TM gap above band 4 of a centred rectangular photonic crystal of round rods, with plane group cm

Light in the plane of an infinite crystal obeys −∇²E = (2πν)² εE, for the field perpendicular to the plane, where ν is 1 over the vacuum wavelength. The cell is spanned by perpendicular vectors of lengths 1 and 1.5, with the extra translation (1/2, 1/2). With centres in fractional coordinates, ε = 6 in a disc of radius 0.05 centred at (0, 0); ε = 6 in discs of radius 0.08 centred at (0.2, 0.8) and (0.3, 0.3); and ε = 1 elsewhere. Bound max ν₄(k) and min ν₅(k) over the Brillouin zone.

Bounds, including that on |k|, are rounded outwards (lower ones down, upper ones up). So are the percentages that bound gap/midgap, which come from the printed bounds on ν.

Wave vectors are listed in the reciprocal basis, so exp(2πi G·r) is periodic for integers G = (h, j) with h + j even, and |G|² = h² + (4/9)j². The discs fill f = 2×π×0.05²/1.5 ≈ 0.01047 and 4×π×0.08²/1.5 ≈ 0.05362 of the cell. So ε has mean 1.320 and Fourier coefficients 5 × Σ f F S, where F = 2J₁(x)/x at x = 2π|G| × radius, and S is the mean of exp(−2πi G·r) over the centres. These are the first few, with each entry calculated from unrounded values:

G | G² | x | F | S | coefficient
(1, 1) | 13/9 | 0.38, 0.60 | 0.982, 0.955 | 1, 0.095 + 0.294i | 0.076 + 0.075i
(0, 2) | 16/9 | 0.42, 0.67 | 0.978, 0.945 | 1, −0.809 + 0.588i | −0.154 + 0.149i
(2, 0) | 4 | 0.63, 1.01 | 0.951, 0.879 | 1, −0.809 | −0.141
(1, 3) | 5 | 0.70, 1.12 | 0.940, 0.850 | 1, −0.25 − 0.182i | −0.008 − 0.041i
(2, 2) | 52/9 | 0.76, 1.21 | 0.930, 0.828 | 1, 0.655 − 0.476i | 0.194 − 0.106i
(0, 4) | 64/9 | 0.84, 1.34 | 0.915, 0.792 | 1, 0.309 − 0.951i | 0.113 − 0.202i
(3, 1) | 85/9 | 0.97, 1.54 | 0.888, 0.730 | 1, −0.25 − 0.769i | −0.002 − 0.151i

Write [g] for a function's matrix in the kept plane waves. Ritz's method, with [ε], gives upper bounds. By Cauchy–Schwarz, multiplication by a positive g is at least the operator that is [1/g]⁻¹ on those waves and 0 on the rest. Apply that to g = c − ε, with a constant c > 6. The omitted waves then decouple and see ε = c. So replacing [ε] by c − [1/g]⁻¹ gives lower bounds, so long as each omitted wave has |k + G|² ≥ cν².

Symmetry and time reversal leave 1/4 of the zone, a quadrilateral with corners Γ = (0, 0), (0, 1), (13/18, 0) and (5/18, 1). There |k| ≤ 0.723, so c = (least omitted |G| − 0.723)²/1.39², rounded down, serves up to ν = 1.39. Where a coarse search puts the edges:

waves | next G² | c | ν₄ at Γ | ν₅ at about (0.069, 0.250) | time
17 | 64/9 | 1.95 | ≤ 1.081, no lower bound | ≤ 1.178, no lower bound | 5 ms
43 | 20 | 7.27 | [0.987, 1.064] | [1.099, 1.171] | 13 ms
133 | 541/9 | 25.5 | [1.0503, 1.0566] | [1.1619, 1.1657] | 71 ms
347 | 149 | 68.2 | [1.0543, 1.0557] | [1.16433, 1.16512] | 0.7 s

With 347 waves, the symmetry points and corners have:

k | vacuum ν² | ν₄ | ν₅
Γ | 0, 13/9 (×4) | [1.054, 1.056] | [1.177, 1.178]
(1/2, 1/2) | 13/36 (×2), 5/4 (×2), 85/36 (×2) | [0.965, 0.967] | [1.223, 1.225]
(0, 1) | 4/9 (×2), 1 (×2), 25/9 (×4) | [0.928, 0.930] | [1.303, 1.306]
(13/18, 0) | 0.52 (×3), 1.63, 2.30 (×2) | [1.004, 1.006] | [1.281, 1.284]

The quadratic form is convex in k. So on a triangle, the top Ritz value in the centre's four lowest states is greatest at a corner, and bounds ν₄ from above. Five triangles give ν₄ ≤ 1.1604:

corners | its ν there
Γ, (0, 1), (5/36, 1/2) | 1.1604, 0.9399, 1.0104
Γ, (1/2, 1/2), (5/36, 1/2) | 1.1385, 0.9990, 1.0375
Γ, (13/18, 0), (1/2, 1/2) | 1.1426, 1.0981, 1.0023
(5/36, 1/2), (0, 1), (5/18, 1) | 1.0094, 0.9476, 1.0254
(5/36, 1/2), (1/2, 1/2), (5/18, 1) | 1.0196, 1.0274, 1.0407

For ν₅, take the lower-bound form, replace it by its tangent in k at the centre, and add a large penalty, of rank four, on its own four lowest states there. The least eigenvalue is then at most ν₅², and concave in k, so it's least at a corner. Five triangles give ν₅ ≥ 1.0219, as the worst cell keeps the better bound that the same test gave on a larger cell, from which it was cut:

corners | its ν there | bound kept from a larger cell
Γ, (0, 1), (5/36, 1/2) | 1.0570, 1.2585, 1.1859 | –
Γ, (1/2, 1/2), (5/36, 1/2) | 1.0674, 1.1794, 1.1564 | –
Γ, (13/18, 0), (1/2, 1/2) | 1.0094, 1.2051, 1.1844 | 1.0219 on Γ, (13/18, 0), (5/18, 1)
(5/36, 1/2), (0, 1), (5/18, 1) | 1.1704, 1.2924, 1.2674 | –
(5/36, 1/2), (1/2, 1/2), (5/18, 1) | 1.1692, 1.1705, 1.2578 | –

Now bisect the worst cell repeatedly, each half keeping its parent's bound if that is better.

triangles | max ν₄ ≤ | min ν₅ ≥ | gap/midgap ≥ | time
2 + 2 | 1.1846 | 1.0056 | not proved | 0.7 s
5 + 5 | 1.1604 | 1.0219 | not proved | 2.1 s
20 + 20 | 1.0641 | 1.1495 | 7.7% | 8.8 s
80 + 80 | 1.0565 | 1.1560 | 8.9% | 35 s
80 + 240 | 1.0565 | 1.1561 | 9.0% | 83 s

So 1.0565 < ν < 1.1561 has no TM mode. Conversely ν₄ ≥ 1.0550 at (0, 1/8) and ν₅ ≤ 1.1573 at about (0.132, 0.211), which encloses both edges and limits the ratio to 9.3%. Before rounding, the cutoff's uncertainty in those two levels makes up 85% of the enclosures' combined width. Those two Ritz states hold 30% and 14% of their electric energy where ε = 6.

TE modes fill this gap: band 4 runs from below 0.973 at (0, 1) to above 1.194 at (13/18, 0).

With 149 waves and other sizes:

radius | max ν₄ | min ν₅
0.035, 0.065 | [1.108, 1.123] | [1.182, 1.189]
0.045, 0.075 | [1.066, 1.078] | [1.163, 1.170]
0.055, 0.085 | [1.029, 1.039] | [1.138, 1.146]
0.065, 0.095 | [0.997, 1.005] | [1.107, 1.118]

Raising ε anywhere lowers every frequency, so 1.078 < ν < 1.138 stays free of TM modes even if each radius errs independently by up to 0.005.